Proving the ground-state spin of a seven-site cluster with 16 bonds as a hopping varies

The seven sites have one orbital each, and the 16 bonds are 1–2–…–7, 1–3, 1–5, 1–6, 1–7, 2–5, 2–6, 2–7, 3–5, 3–6 and 4–7. The Hamiltonian is H = −t Σ hᵢⱼ + U Σ nᵢ↑nᵢ↓, where hᵢⱼ = Σσ (c†ᵢσ cⱼσ + h.c.) hops along a bond. Here t = 1 and U = 6, so energies are in units of t.

Let H(λ) be this Hamiltonian with the hopping on 3–5 multiplied by λ. E(S) is the finite model's lowest energy with five electrons and total spin S. Which spin is lowest at each point of 0.2 ≤ λ ≤ 0.8?

Lower bounds are rounded down, intervals where the spin is proved are rounded inwards, and those that contain a crossing outwards. Percentages come from the printed intervals.

Values on a grid prove nothing in between, but each E is a minimum of functions linear in λ, and so is concave. It therefore lies above the chord through any two lower bounds, between their points, and below the straight line ⟨H(λ)⟩ of any one trial state, whose slope is that state's hopping energy on the scaled bonds per unit λ. The lower bounds below come from verified Cholesky factorizations (the numbers of multiplets are 490 for S = 1/2 and 224 for S = 3/2; 0.2 s in all), and the lines from the lowest state at each point, rounded upwards.

λ | E(1/2) ≥ | line above E(1/2) | E(3/2) ≥ | line above E(3/2) | other spins ≥
0.2 | −7.2069 | −7.2496 + 0.214λ | −7.3251 | −7.3716 + 0.2332λ | −3.8092
0.5 | −7.1939 | −6.7423 − 0.9029λ | −7.2604 | −7.3596 + 0.1987λ | −3.7067
0.558 | −7.2475 | −6.7213 − 0.9428λ | −7.2490 | −7.3561 + 0.1922λ | −3.6880
0.8 | −7.4928 | −6.6312 − 1.0767λ | −7.2057 | −7.3383 + 0.1659λ | −3.6142

The lines above E(3/2) from λ = 0.2 and 0.5 meet at λ ≈ 0.3478, at a height of −7.2905. The nearest rival chord, under E(1/2), is at −7.2005 there and clears both ends too, so S = 3/2 on that whole interval. Between λ = 0.8 and 0.558, the chord under E(3/2) minus the line −6.6312 − 1.0767λ above E(1/2) goes from 0.28686 to −0.0170014, which gives S = 1/2 from 0.8 down to 0.572. The points were chosen one at a time, each near the middle of a long stretch that was still open. Using every interval's chords and the lines from its two ends, they decide this much:

point added | proved | share of the range left open
0.2 and 0.8 | S = 3/2 on (0.2, 0.366); S = 1/2 on (0.576, 0.8) | 35%
0.5 | S = 3/2 on (0.2, 0.555); S = 1/2 on (0.562, 0.8) | 1.2%
0.558 | S = 3/2 on (0.2, 0.55912); S = 1/2 on (0.55945, 0.8) | 0.055%

The quartet and the doublet cross somewhere in 0.55912 ≤ λ ≤ 0.55945. At λ = 0.558 their lines' slopes are 0.1922 and −0.9428, so raising λ favours the doublet.